Concavity in a coupling for the transverse-field Ising model on a graph of five sites and seven bonds

The bonds ⟨ij⟩ are 1–2, 1–3, 1–4, 2–5, 3–4, 3–5, 4–5. With Pauli matrices, H = Σ J ZᵢZⱼ − Σ h Xᵢ. Bound the lowest eigenvalue E(h) over the whole range given, and at its midpoint the ground-state mean O of dH/dh, which is −Σ Xᵢ.
  (a) J = −3 on 1–2, 2–5 and −1 elsewhere; 1 ≤ h ≤ 3
  (b) J = 2 on 1–2, 2–5, 3–4 and −1 elsewhere; 1 ≤ h ≤ 3
  (c) J = 1; 1 ≤ h ≤ 5

Bounds are rounded outwards (lower ones down, upper ones up). Percentages come from the rounded numbers as printed.

(a) No off-diagonal element is positive, so by Perron–Frobenius some ground state is nonnegative and has every symmetry. Up to the site permutations (1 5) and (3 4), and flipping all spins, the amplitudes (with their weights) are ψ₁ on ↑↑↑↑↑ (2), ψ₂ on ↓↑↑↑↑ (4), ψ₃ on ↑↓↑↑↑ (2), ψ₄ on ↑↑↓↑↑ (4), ψ₅ on ↓↓↑↑↑ (4), ψ₆ on ↓↑↓↑↑ (8), ψ₇ on ↓↑↑↑↓ (2), ψ₈ on ↑↓↓↑↑ (4), ψ₉ on ↑↑↓↓↑ (2). The weight w counts the configurations that share an amplitude. H is symmetric for the squared norm Σ wψ², and ⟨H⟩ = Σ wψ(Hψ)/Σ wψ². On the amplitudes, H acts as
  (Hψ)₁ = −11ψ₁ − 2hψ₂ − hψ₃ − 2hψ₄
  (Hψ)₂ = −hψ₁ − ψ₂ − hψ₅ − 2hψ₆ − hψ₇
  (Hψ)₃ = −hψ₁ + ψ₃ − 2hψ₅ − 2hψ₈
  (Hψ)₄ = −hψ₁ − 5ψ₄ − 2hψ₆ − hψ₈ − hψ₉
  (Hψ)₅ = −hψ₂ − hψ₃ − ψ₅ − 2hψ₆ − hψ₉
  (Hψ)₆ = −hψ₂ − hψ₄ − hψ₅ + (1 − h)ψ₆ − hψ₈
  (Hψ)₇ = −2hψ₂ + 9ψ₇ − 2hψ₈ − hψ₉
  (Hψ)₈ = −hψ₃ − hψ₄ − 2hψ₆ − hψ₇ + 7ψ₈
  (Hψ)₉ = −2hψ₄ − 2hψ₅ − hψ₇ − 3ψ₉

For any positive ψ, the lowest level is a weighted average of the entry-by-entry ratios Hψ/ψ, as the overlap of ψ with that nonnegative ground state shows. So the least ratio is a lower bound (Barta). Barta's bound at the two ends:
  at h = 1, ψ = (57, 6, 6, 10, 2, 2, 1, 2, 3) gives Hψ = (−665, −70, −59, −116, −21, −20, −10, −7, −34) and E ≥ −35/3 ≥ −11.67
  at h = 3, ψ = (51, 19, 17, 27, 16, 14, 9, 10, 20) gives Hψ = (−888, −331, −292, −462, −268, −244, −153, −173, −345) and E ≥ −122/7 ≥ −17.43
A minimum of linear functions is concave, so in between E lies above the chord through these bounds: E ≥ −8.79 − 2.88h.

The trial state (14, 3, 3, 5, 2, 2, 1, 1, 3) gives
  E ≤ [−4312 − 36 + 18 − 500 − 16 + 32 + 18 + 28 − 54 + (−532 − 252 − 120 − 440 − 104 − 208 − 22 − 52 − 90)h]/(392 + 36 + 18 + 100 + 16 + 32 + 2 + 4 + 18) = (−4822 − 1820h)/618,
so −14.550 ≤ E(2) ≤ −13.69. The midpoint's ground state is a trial state at both ends, so E(midpoint ± s) ≤ E(midpoint) ± sO. Thus (−17.43 + 13.69) ≤ O ≤ (−13.69 + 11.67), or −3.740 ≤ O ≤ −2.020. Numerically (uncertified) E(2) ≈ −13.719 and O ≈ −2.912, so the range is 59% of |O|.

(b) Now
  (Hψ)₁ = 2ψ₁ − 2hψ₂ − hψ₃ − 2hψ₄
  (Hψ)₂ = −hψ₁ + 2ψ₂ − hψ₅ − 2hψ₆ − hψ₇
  (Hψ)₃ = −hψ₁ − 6ψ₃ − 2hψ₅ − 2hψ₈
  (Hψ)₄ = −hψ₁ + 2ψ₄ − 2hψ₆ − hψ₈ − hψ₉
  (Hψ)₅ = −hψ₂ − hψ₃ + 2ψ₅ − 2hψ₆ − hψ₉
  (Hψ)₆ = −hψ₂ − hψ₄ − hψ₅ + (−2 − h)ψ₆ − hψ₈
  (Hψ)₇ = −2hψ₂ + 2ψ₇ − 2hψ₈ − hψ₉
  (Hψ)₈ = −hψ₃ − hψ₄ − 2hψ₆ − hψ₇ − 6ψ₈
  (Hψ)₉ = −2hψ₄ − 2hψ₅ − hψ₇ + 10ψ₉

Barta's bound at the two ends:
  at h = 1, ψ = (10, 7, 60, 10, 10, 15, 12, 51, 3) gives Hψ = (−74, −48, −492, −74, −80, −123, −95, −418, −22) and E ≥ −41/5 = −8.2
  at h = 3, ψ = (23, 22, 48, 24, 24, 31, 25, 47, 14) gives Hψ = (−374, −358, −783, −390, −390, −506, −406, −759, −223) and E ≥ −506/31 ≥ −16.33
The chord gives E ≥ −4.135 − 4.065h.

The trial state (5, 4, 14, 5, 5, 7, 5, 13, 2) gives
  E ≤ [100 + 128 − 2352 + 200 + 200 − 784 + 100 − 4056 + 80 + (−320 − 464 − 1148 − 680 − 680 − 1904 − 360 − 1976 − 100)h]/(50 + 64 + 392 + 100 + 100 + 392 + 50 + 676 + 8) = (−6384 − 7632h)/1832,
so −12.265 ≤ E(2) ≤ −11.81. The ends then give (−16.33 + 11.81) ≤ O ≤ (−11.81 + 8.2), or −4.520 ≤ O ≤ −3.610. Numerically E(2) ≈ −11.823 and O ≈ −4.170, so the range is 22% of |O|.

(c) Now
  (Hψ)₁ = 7ψ₁ − 2hψ₂ − hψ₃ − 2hψ₄
  (Hψ)₂ = −hψ₁ + ψ₂ − hψ₅ − 2hψ₆ − hψ₇
  (Hψ)₃ = −hψ₁ + 3ψ₃ − 2hψ₅ − 2hψ₈
  (Hψ)₄ = −hψ₁ + ψ₄ − 2hψ₆ − hψ₈ − hψ₉
  (Hψ)₅ = −hψ₂ − hψ₃ + ψ₅ − 2hψ₆ − hψ₉
  (Hψ)₆ = −hψ₂ − hψ₄ − hψ₅ + (−1 − h)ψ₆ − hψ₈
  (Hψ)₇ = −2hψ₂ − 5ψ₇ − 2hψ₈ − hψ₉
  (Hψ)₈ = −hψ₃ − hψ₄ − 2hψ₆ − hψ₇ − 3ψ₈
  (Hψ)₉ = −2hψ₄ − 2hψ₅ − hψ₇ − ψ₉

Barta's bound at the two ends:
  at h = 1, ψ = (3, 9, 6, 7, 6, 9, 42, 20, 12) gives Hψ = (−17, −60, −37, −46, −39, −60, −280, −133, −80) and E ≥ −20/3 ≥ −6.67
  at h = 5, ψ = (28, 37, 34, 37, 37, 40, 50, 45, 41) gives Hψ = (−714, −938, −858, −933, −923, −1020, −1275, −1140, −1031) and E ≥ −51/2 = −25.5
The chord gives E ≥ −1.9625 − 4.7075h.

The trial state (5, 8, 7, 8, 8, 9, 14, 11, 9) gives
  E ≤ [350 + 256 + 294 + 256 + 256 − 648 − 1960 − 1452 − 162 + (−390 − 1440 − 602 − 1376 − 1344 − 3168 − 1316 − 2068 − 828)h]/(50 + 256 + 98 + 256 + 256 + 648 + 392 + 484 + 162) = (−2810 − 12532h)/2602,
so −16.085 ≤ E(3) ≤ −15.52. The ends then give (−25.5 + 15.52)/2 ≤ O ≤ (−15.52 + 6.67)/2, or −4.990 ≤ O ≤ −4.425. Numerically E(3) ≈ −15.538 and O ≈ −4.826, so the range is 12% of |O|.